N-representability conditions along a potential curve: starting from 8 electrons in 6 orbitals of peroxynitrous acid with its O2–N bond stretched to 1.40 Å

We compare three geometries.
A. Peroxynitrous acid (HNO₃, SMILES OON=O, with its heavy atoms numbered from the left), with its O2–N bond stretched from 1.21 to 1.40 Å. Bond lengths in Å: O1–O2 1.56; N–O4 1.18.
B. Peroxynitrous acid, with its O2–N bond stretched from 1.21 to 1.85 Å. Bond lengths in Å: O1–O2 1.56; N–O4 1.18.
C. Peroxynitrous acid, with its O2–N bond stretched from 1.21 to 2.65 Å. Bond lengths in Å: O1–O2 1.56; N–O4 1.18.

We keep 8 electrons in 6 atom-centred combinations of RHF/cc-pVDZ orbitals, and freeze the other 24. They are 1 = sp(O1), 2 = p(O1→O2), 3 = sp(O2→O1), 4 = sp(N), 5 = pz(N), 6 = pz(O4). At B, 2 = sp(O1→O2) and 3 = p(O2→O1). At C, 2 = sp(O1→O2) and 3 = p(O2→O1).

H = Σ h_pq E_pq + ½ Σ (pq|rs)(E_pq E_rs − δ_qr E_ps), where E_pq = a_p†a_q + b_p†b_q, and a and b annihilate up and down electrons. Our bounds are for this finite model, defined by these rounded integrals, with h_pq = h_qp, (pq|rs) = (qp|rs) = (rs|pq) and all others zero. Repulsion integrals under 3 were replaced by their mean field. All energies are in millihartree. H leaves out the nuclear repulsion and the frozen electrons' energy, which change with the geometry, so only the gaps can be compared between geometries. Each integral is given at A/B/C.
h11 = −3568/−3445/−3303, h22 = −3291/−3176/−3028, h33 = −3078/−2727/−2386, h44 = −3337/−3361/−3253, h55 = −3144/−3071/−2940, h66 = −2605/−2570/−2527, h12 = −275/−260/−250, h13 = −80/−83/−99, h14 = 2/2/0, h23 = −251/−245/−260, h24 = 12/11/−7, h34 = 114/54/15, h56 = −135/−147/−148
(11|11) = 906/902/894, (11|22) = 743/736/733, (11|33) = 345/339/337, (11|44) = 182/169/144, (11|55) = 203/176/142, (11|66) = 179/154/126, (22|22) = 869/874/891, (22|33) = 434/434/438, (22|44) = 200/185/148, (22|55) = 222/189/145, (22|66) = 181/156/124, (33|33) = 899/890/890, (33|44) = 335/284/206, (33|55) = 360/275/192, (33|66) = 230/190/147, (44|44) = 839/815/798, (44|55) = 674/690/694, (44|66) = 344/339/337, (55|55) = 735/750/759, (55|66) = 392/396/398, (66|66) = 798/819/831
(12|12) = 100/95/93, (13|13) = 3/3/3, (23|23) = 11/11/11, (34|34) = 5/3/0, (35|35) = 5/0/0, (45|45) = 94/113/118, (56|56) = 7/6/6
(11|12) = −8/−10/−11, (11|13) = 13/15/16, (11|23) = −18/−18/−14, (11|24) = −10/−7/0, (11|34) = 6/3/0, (11|56) = −4/0/0, (22|12) = 58/59/63, (22|13) = 7/7/7, (22|23) = −4/−4/0, (22|24) = −10/−7/0, (22|34) = 10/6/0, (22|56) = −6/0/0, (33|12) = 56/53/52, (33|13) = −27/−28/−28, (33|14) = −3/−3/0, (33|23) = 0/−6/0, (33|24) = −7/−6/0, (33|34) = 18/13/5, (33|56) = −20/−8/0, (44|12) = 17/15/10, (44|13) = −7/−4/0, (44|24) = −4/0/0, (44|34) = −8/0/0, (44|56) = −13/−15/−16, (55|12) = 20/15/9, (55|13) = −6/−3/0, (55|24) = −4/0/0, (55|34) = −7/−3/0, (55|56) = −4/−4/−5, (66|12) = 13/10/6, (66|56) = 0/−6/−8
(12|13) = −9/−9/−8, (12|23) = 11/9/10, (35|45) = −6/0/0, (45|46) = −7/−9/−10

We want one set of conditions that bounds the energy E of the lowest singlet well at all three geometries. Which are needed where? The variational 2-RDM (two-electron reduced density matrix) lower bound, or bootstrap, is a semidefinite program. Its unknowns are the one- and two-body moments (expectation values), and it minimizes ⟨H⟩ under conditions that the true state meets. The moments that it finds, the minimizer, need not be those of any state. They can be taken real, and averaged over spin rotations and the changes of orbitals' signs that leave H unchanged. We start with the sum rules ⟨N⟩ = 8, ⟨E_pq N⟩ = 8⟨E_pq⟩ and ⟨S²⟩ = 0, and with ⟨O†O⟩ ≥ 0 for every O that removes two electrons (the P condition), adds two (Q) or moves one (G). At each step we try further conditions, going on to larger ones, up to a limit, if none gains much. We shortlist them by their results, and from that list keep the cheapest that lowers the largest gap at least two thirds as much as the best.

For orbital 1, say, α1 = a1†a1, β1 = b1†b1, α1′ = 1 − α1, n1 = E11, m1 = 2 − n1, q1 = n1 − 1, S1 is its spin, and z1 and s1 project on zero and single occupation. Numbers are computed in floating point unless they are called proved. Proved bounds are rounded outwards. Unproved energies and gains can be off by 1 in their last digit, as we round them so that they add up. Working uses the printed numbers, an expectation value given without working uses the unrounded moments, and a 0 may be a small number rounded.

The upper bounds come from trial states. Their main configurations are given as the number of electrons in each orbital, with their weights rounded down.
At A, the lowest singlet eigenvector is at −16462.142, with 211211 42.4%, 211202 17.6%, 202211 10.0%, 220211 9.0%, 202202 4.8%, 211220 4.3%.
At B, the lowest singlet eigenvector is at −16143.996, with 211211 45.2%, 211202 18.6%, 220211 11.3%, 202211 8.8%, 220202 4.2%, 211220 4.0%.
At C, the lowest singlet eigenvector is at −15659.275, with 211211 44.3%, 211202 20.0%, 220211 13.2%, 202211 7.3%, 220202 5.7%, 211220 3.4%.

Step 1. P, Q and G leave gaps of 1.030, 0.264 and 0.097.

We look at A. We show a few of the moments, rounded, in units of 10⁻⁵. We mostly pick ones that differ a lot from the trial state's, or that a test below depends on.
moment | meaning | trial state | minimizer
s6 | pz(O4) singly occupied | 65760 | 65874
m4q5 | holes in sp(N) times excess electrons in pz(N) | −104 | 155
S2·S5 | spin correlation of p(O1→O2) and pz(N) | −428 | −1867
S3·S6 | spin correlation of sp(O2→O1) and pz(O4) | −223 | −1536
S5·S6 | spin correlation of pz(N) and pz(O4) | −49303 | −49323
E24 | an electron from sp(N) to p(O1→O2) | 22472 | 22947
E34 | an electron from sp(N) to sp(O2→O1) | −22957 | −23408
Against the trial state, the minimizer changes the terms of H that move no electrons by −0.85. Among the others, it saves most on moving an electron from sp(N) to sp(O2→O1) (−0.99).

To find the numbered tests, we scan thousands of simple inequalities at the minimizer, and pick a few that it breaks, favouring short ones with a large estimated gain. For contrast, we sometimes add one that it meets.

Erdahl's T2 condition is ⟨O†O + OO†⟩ ≥ 0 for any sum O of products of a creator followed by two annihilators. The three-body terms cancel.
(1) This tests the amplitude for moving two electrons from sp(O2→O1) and pz(N) to p(O1→O2) and pz(O4) with the T2 operators u = b5†a5a6, v = b2†a2a6 and w = b2†a3a5, writing (u,v) for ⟨u†v + vu†⟩.
(u,u) = ⟨α5β5′α6 + α5′β5α6′⟩ = ⟨½ s5 + ⅔ S5·S6⟩ = ½(65825) + ⅔(−49323) = 30.5
(v,v) = ⟨α2β2′α6 + α2′β2α6′⟩ = ⟨½ s2 + ⅔ S2·S6⟩ = ½(68419) + ⅔(1776) = 35393.5
(w,w) = ⟨β2′α3α5 + β2α3′α5′⟩ = ⟨¼ − ¼ q2q3 − ¼ q2q5 + ¼ q3q5 + ⅓ S2·S3 + ⅓ S2·S5 + ⅓ S3·S5⟩ = 25000 − ¼(−28998) − ¼(1846) + ¼(−2258) + ⅓(−48310) + ⅓(−1867) + ⅓(1473) ≈ 14989
(u,v) = ⟨−a2†b5†b2a5⟩ = ⟨⅔ S2·S5⟩ = ⅔(−1867) ≈ −1245
(u,w) = ⟨a6†b2†b5a3⟩ = ⟨⅙ E23E65 + ⅓ E63E25⟩ = ⅙(77870) + ⅓(−40317) ≈ −461
(v,w) = ⟨a2†a6†a5a3⟩ = ⟨⅙ E23E65 − ⅙ E63E25⟩ = ⅙(77870) − ⅙(−40317) ≈ 19698
For O = 16u + v − w, (O,O) = 256(30.5) + 35393.5 + 14989 + 32(−1245) − 32(−461) − 2(19698) = −6293.5, which is impossible. The trial state gives 7281. Mixing in 6293.5/13574.5 ≈ 46% of the trial state would repair it, so alone it can close at most that much of the gap.

(2) X = m4 − q5 − q6, or 4 less the electrons in sp(N), pz(N) and pz(O4), takes integer values, so X² ≥ X.
⟨X⟩ = ⟨m4 − q5 − q6⟩ = 6645 − (−19754) − 20371 = 6028
⟨X²⟩ = ⟨2 + m4 + 2 z4 − s5 − s6 − 2 m4q5 − 2 m4q6 + 2 q5q6⟩ = 200000 + 6645 + 2(290) − 65825 − 65874 − 2(155) − 2(1057) + 2(−33618) = 5866
⟨½X(X − 1)⟩ = ½(5866) − ½(6028) = −81, which is impossible. The trial state gives 31. So alone it can close at most 81/112 ≈ 72% of the gap.

We look at B. The unit is now 10⁻⁴.
moment | meaning | trial state | minimizer
S2·S5 | spin correlation of sp(O1→O2) and pz(N) | −6 | −18
S2·S6 | spin correlation of sp(O1→O2) and pz(O4) | 5 | 16
S3·S6 | spin correlation of p(O2→O1) and pz(O4) | −1 | −11
E34 | an electron from sp(N) to p(O2→O1) | −963 | −979
E21² | a pair from sp(O1) to sp(O1→O2) | −228 | −237
Against the trial state, the minimizer changes the terms of H that move no electrons by −0.192. Among the others, it saves most on moving an electron from sp(N) to p(O2→O1) (−0.197), then a pair from sp(O1) to sp(O1→O2) (−0.085).

T1 is like T2, but for products of three annihilators. T2′ extends T2 by letting each of its two squares add its own single annihilators, on any of the same orbitals, to O. Braces limit O to some orbitals. Three sets in braces give the orbitals for each of O's three factors. Doublet or quartet limits O to that spin.
A condition's cost is its number of Lagrange multipliers: one for an equation or inequality, and r(r + 1)/2 for each spin block with r rows, which makes 2034 for P, Q and G. Its gain is the rise in the bound when we add it and solve again.
To search for good orbitals for a type of condition, we estimate the gains of many choices at one geometry, solve with up to three of the most promising, and list the best at that geometry. Other candidates may just take the orbitals of a numbered test. In all we solve with 14 conditions, and list 8.
condition | cost | gain at A | gain at B | gain at C | largest gap
(2) alone | 1 | 0.184 | 0.013 | 0.000 | 0.846
(1) alone | 1 | 0.014 | 0.000 | 0.000 | 1.016
(1) with any coefficients | 6 | 0.014 | 0.000 | 0.000 | 1.016
(2) for every choice of orbitals | 20 | 0.184 | 0.013 | 0.000 | 0.846
T1 on {6}{4,5}{4,5,6} | 22 | 0.056 | 0.026 | 0.012 | 0.974
T2′ on {1,2} | 81 | 0.000 | 0.000 | 0.000 | 1.030
quartet T2 on {3,4,6}†{3,5,6}{4,5,6} | 171 | 0.065 | 0.018 | 0.002 | 0.965
T2 on {5,6}†{2,4}{5,6} | 172 | 0.049 | 0.005 | 0.001 | 0.981
We keep (2) alone, and the gaps become 0.846, 0.251 and 0.097.

Step 2. The largest gap is at A. The unit is now 10⁻⁵.
moment | meaning | trial state | minimizer
S2·S5 | spin correlation of p(O1→O2) and pz(N) | −428 | −1858
S3·S5 | spin correlation of sp(O2→O1) and pz(N) | 216 | 1474
S3·S6 | spin correlation of sp(O2→O1) and pz(O4) | −223 | −1539
E24 | an electron from sp(N) to p(O1→O2) | 22472 | 22866
E34 | an electron from sp(N) to sp(O2→O1) | −22957 | −23364

(3) This tests the amplitude for moving two electrons from sp(N) to pz(N) and pz(O4) with the T2 operators u = b4†a5a6, v = b2†a5a6 and w = b6†a4a6.
(u,u) = ⟨β4′α5α6 + β4α5′α6′⟩ = ⟨¼ − ¼ q5 − ¼ q6 + ¼ m4q5 + ¼ m4q6 + ¼ q5q6 + ⅓ S4·S5 + ⅓ S4·S6 + ⅓ S5·S6⟩ = 285
(v,v) = ⟨β2′α5α6 + β2α5′α6′⟩ = ⟨¼ − ¼ q2q5 − ¼ q2q6 + ¼ q5q6 + ⅓ S2·S5 + ⅓ S2·S6 + ⅓ S5·S6⟩ = 92
(w,w) = ⟨α4α6β6′ + α4′α6′β6⟩ = ⟨½ s6 + ⅔ S4·S6⟩ = 32725
(u,v) = ⟨b2†b4 − b2†b4α5 − b2†b4α6⟩ = ⟨−⅙ E24 − ⅓ E24q5 − ⅓ E24q6 − ⅙ E54E25 − ⅙ E64E26⟩ = −39
(u,w) = ⟨−a5†b6†b4a4⟩ = ⟨−½ E54E64⟩ = −2945
(v,w) = ⟨−a5†b6†b2a4⟩ = ⟨−⅙ E52E64 − ⅓ E62E54⟩ = −315
For O = 10u + 6v + w, (O,O) = 100(285) + 36(92) + 32725 + 120(−39) + 20(−2945) + 12(−315) = −2823, which is impossible. The trial state gives 2972.

We can ask that a few orbitals have a positive reduced density matrix, with only the electron numbers and spins that the other orbitals can complete. Its higher moments are new unknowns, shared with any other condition on those orbitals.
We solve with 13 conditions, and list 6.
condition | cost | gain at A | gain at B | gain at C | largest gap
(3) with any coefficients | 6 | 0.011 | 0.001 | 0.000 | 0.835
T2′ on {1,2} | 81 | 0.000 | 0.000 | 0.000 | 0.846
density matrix of {4,5,6} | 91 | 0.184 | 0.052 | 0.013 | 0.662
T2 on {2,4,6}†{6}{4,5} | 99 | 0.011 | 0.001 | 0.000 | 0.835
quartet T2 on {2,4,5}†{2,5,6}{4,5,6} | 171 | 0.061 | 0.011 | 0.001 | 0.785
T2 on {5,6}†{2,4}{5,6} | 172 | 0.037 | 0.004 | 0.001 | 0.809
We keep the density matrix of {4,5,6}, and the gaps become 0.662, 0.199 and 0.084.

Step 3. The largest gap is at A. The unit is now 10⁻⁴.
moment | meaning | trial state | minimizer
S2·S5 | spin correlation of p(O1→O2) and pz(N) | −43 | −114
S3·S5 | spin correlation of sp(O2→O1) and pz(N) | 22 | 88
S3·S6 | spin correlation of sp(O2→O1) and pz(O4) | −22 | −89
E24 | an electron from sp(N) to p(O1→O2) | 2247 | 2279
E34 | an electron from sp(N) to sp(O2→O1) | −2296 | −2328

(4) An odd number of electrons in p(O1→O2) and sp(O2→O1) leaves a net spin. With Y = q2 + q3 − 1 and T = S2 + S3 + 2 S4, Y + 2Tz is odd, so its square is at least 1, and averaging over rotations gives 3Y² + 4T² ≥ 3.
⟨Y²⟩ = ⟨3 − 2 q2 − 2 q3 − s2 − s3 + 2 q2q3⟩ = 30000 − 2(−17) − 2(656) − 6839 − 6692 + 2(−2907) = 9377
⟨T²⟩ = ⟨¾ s2 + ¾ s3 + 3 s4 + 2 S2·S3 + 4 S2·S4 + 4 S3·S4⟩ = ¾(6839) + ¾(6692) + 3(591) + 2(−4839) + 4(−278) + 4(−165) ≈ 471
⟨3Y² + 4T² − 3⟩ = 3(9377) + 4(471) − 30000 = 15, so it holds. The trial state gives 26.1.

We solve with 37 conditions, and list 11. From a long list like this one we also drop some at random, but never the best of all at that geometry.
condition | cost | gain at A | gain at B | gain at C | largest gap
quartet T2 on {2,4}†{2,4}{3,4} | 21 | 0.009 | 0.000 | 0.015 | 0.653
T2′ on {1,2} | 81 | 0.000 | 0.000 | 0.000 | 0.662
density matrix of {2,3,4} | 91 | 0.058 | 0.006 | 0.033 | 0.604
density matrix of {1,3,4} | 91 | 0.054 | 0.038 | 0.046 | 0.608
density matrices of {1,2,3}, {1,3,4}, {2,3,4} and {3,5,6} | 364 | 0.151 | 0.087 | 0.063 | 0.511
quartet T2 on {3,4,5,6}†{2,4,5,6}{3,4,5,6} | 820 | 0.124 | 0.032 | 0.025 | 0.538
T1 on {1,2,3,4,6} | 875 | 0.098 | 0.048 | 0.026 | 0.564
all of T1 | 2695 | 0.128 | 0.056 | 0.027 | 0.534
T2′ on {3,4,5,6} | 2928 | 0.268 | 0.059 | 0.020 | 0.394
quartet T2 | 4095 | 0.310 | 0.088 | 0.052 | 0.352
T2′ on {3,4,5,6}†{3,4,5,6}{2,3,4,5,6} | 6491 | 0.444 | 0.104 | 0.059 | 0.218
We keep quartet T2, and the gaps become 0.352, 0.111 and 0.032.

Step 4. The largest gap is at A.
moment | meaning | trial state | minimizer
m4q5 | holes in sp(N) times excess electrons in pz(N) | −10 | 1
q2q5 | excess electrons in p(O1→O2) times excess electrons in pz(N) | 138 | 154
q2q6 | excess electrons in p(O1→O2) times excess electrons in pz(O4) | −141 | −158
E34 | an electron from sp(N) to sp(O2→O1) | −2296 | −2309
E21² | a pair from sp(O1) to p(O1→O2) | −274 | −286

We solve with 8 conditions, and list 5.
condition | cost | gain at A | gain at B | gain at C | largest gap
density matrix of {3,4,5,6} | 507 | 0.225 | 0.068 | 0.021 | 0.127
density matrices of {1,2,3,4} and {3,4,5,6} | 1014 | 0.260 | 0.076 | 0.022 | 0.092
T2 on {2,3,4,5,6}†{5,6}{2,4,5,6} | 2155 | 0.026 | 0.021 | 0.000 | 0.326
all of T1 | 2695 | 0.143 | 0.032 | 0.004 | 0.209
T2′ on {3,4,5,6} | 2928 | 0.122 | 0.033 | 0.005 | 0.230
We keep the density matrix of {3,4,5,6}, and the gaps become 0.127, 0.043 and 0.011.

Step 5. The largest gap is at A. The unit is now 10⁻⁵.
moment | meaning | trial state | minimizer
m1q6 | holes in sp(O1) times excess electrons in pz(O4) | 136 | 186
S3·S5 | spin correlation of sp(O2→O1) and pz(N) | 216 | 236
S3·S6 | spin correlation of sp(O2→O1) and pz(O4) | −223 | −247
E21 | an electron from sp(O1) to p(O1→O2) | 1987 | 1997
E34 | an electron from sp(N) to sp(O2→O1) | −22957 | −22980

We solve with 6 conditions, and list 4.
condition | cost | gain at A | gain at B | gain at C | largest gap
density matrix of {1,2,3,6} | 507 | 0.040 | 0.019 | 0.008 | 0.087
density matrices of {1,2,3,4} and {1,2,3,6} | 1014 | 0.059 | 0.023 | 0.008 | 0.068
all of T1 | 2695 | 0.017 | 0.003 | 0.001 | 0.110
T2 on {1,3,4,5,6}†{4,5,6}{1,3,4,5,6} | 6600 | 0.003 | 0.009 | 0.002 | 0.124
We keep the density matrix of {1,2,3,6}, and the gaps become 0.087, 0.024 and 0.003.

The non-parallelity error, the largest gap less the smallest, has gone from 0.933 to 0.084. For comparison, P, Q and G would leave 0.583, 0.154 and 0.058 with all of T1 at a cost of 2695, or 0.012, 0.003 and 0.001 with all of T2′ at a cost of 30201.

For the conditions that we kept, the Lagrange multipliers write H as a constant plus terms with nonnegative expectation values (a sum-of-squares certificate, too long to print). Rounding them and the trial states, checking in exact arithmetic and rounding the result outwards proves −16462.230 ≤ E(A) ≤ −16462.142, −16144.021 ≤ E(B) ≤ −16143.996 and −15659.279 ≤ E(C) ≤ −15659.275.
Evaluating the certificate in the trial state shows where the remaining gap at A is, rounded so as to add up: 0.004 in Q, 0.010 in G, 0.023 in quartet T2, 0.037 in the density matrix of {3,4,5,6} and 0.013 in the density matrix of {1,2,3,6}. The other conditions have under 0.001 each.